8 repelling beads joined by 8 springs

Classical beads a to h move in a plane. Each of the springs ab, bc, bd, bf, de, ef, fg, fh has the energy r²/2, and each of the 28 pairs of beads adds 1/r, r being their distance. Springs can cross. Enclose the lowest energy E₀.

Bounds are rounded outwards (lower ones down, upper ones up), the best c down, and energies in other dimensions up. Unless stated otherwise, gaps come from the printed bounds, and shares of the gap are rounded so that they add up.

For any w > 0, 1/r ≥ m(w) − wr²/2 with m = (3/2)w^(1/3), and equality at w = 1/r³. Giving each pair a weight w leaves Σ m(w) plus a quadratic form in the positions, with the matrix Ω = L − L(w), where L is the springs' graph Laplacian and L(w) that of the weights. So Ω ⪰ 0 proves E₀ ≥ Σ m(w).

Equal weights. The degrees are 1, 4, 1, 2, 2, 4, 1, 1, and det(λ − L) = λ(λ − 1)³(λ − 4)(λ³ − 9λ² + 20λ − 8). Its lowest nonzero root, 0.5107, must cover the eigenvalue 8w of L(w), so w = 0.06383 (rounded down) and E₀ ≥ 16.78.

Paths. There are 8, 12, 8 pairs at graph distances D = 1, 2, 3. Try w = c/D³. By Cauchy–Schwarz a pair's r² is at most D times the sum of r² along a shortest path, so it loads each spring there by c/D², shared equally among such paths. The loads, divided by c, are
bf: 1 + 5/4 + 6/9 = 2.9167
ab bc fg fh: 1 + 3/4 + 3/9 = 2.0833
bd ef: 1 + 3/4 + 2/9 = 1.9722
de: 1 + 1/4 + 2/9 = 1.4722
Loads up to 1 keep Ω ⪰ 0, so c ≈ 0.3429. The unrounded c gives m ≈ 1.0499, 0.5249, 0.3500 and E₀ ≥ 17.49. Testing Ω directly allows c = 0.4946, for 19.77.

Free weights. E is convex in the Gram matrix of the beads, so its minimum in 7 dimensions is easy to find, and its unrounded distances give the best w, here rounded down.
pairs | D | r | w | m | r in 2D
ab bc fg fh | 1 | 1.313 | 0.441 | 1.1417 | 1.30–1.34
bd ef | 1 | 1.272 | 0.485 | 1.1785 | 1.26
bf | 1 | 1.642 | 0.225 | 0.9123 | 1.70
de | 1 | 1.120 | 0.712 | 1.3394 | 1.09
ac gh | 2 | 1.825 | 0.164 | 0.8211 | 1.67
ad cd eg eh | 2 | 2.209 | 0.0927 | 0.6789 | 1.86–2.55
af bg bh cf | 2 | 2.677 | 0.0521 | 0.5602 | 2.52–3.02
be df | 2 | 1.859 | 0.155 | 0.8058 | 1.85
ae ce dg dh | 3 | 2.931 | 0.0397 | 0.5117 | 2.86–3.08
ag ah cg ch | 3 | 3.555 | 0.0222 | 0.4216 | 2.75–4.31
Ω has the diagonal 0.166, 2.149, 0.166, 0.383, 0.383, 2.149, 0.166, 0.166, and exact elimination finds only the positive pivots 0.166, 0.268, 0.004, 0.173, 0.006, 0.01, 0.001. So E₀ ≥ 21.11. Weights of 14 digits (<0.01 s) give 21.13, and with the best of 150 descents in 2D,
21.13 ≤ E₀ ≤ 21.29.

Relative to the upper bound, the gap is 21% with equal weights, 18% with paths, 7.1% with the best c and 0.75% with free weights. The relaxed optimum spans 4 dimensions (numerically), with Σx² = 12.9, 3.81, 1.66, 1.66 along its principal axes. The trial has Σx² = 15.1, 5.91. Of the gap, from unrounded values, 1.3% is the quadratic form Ω, and the tangents lose 98.7%, led by the rows of ad (42.7%), ag (30.5%) and af (13.5%). The best energies found in 1D (24.07) and in 3D (21.14) obey the same bound.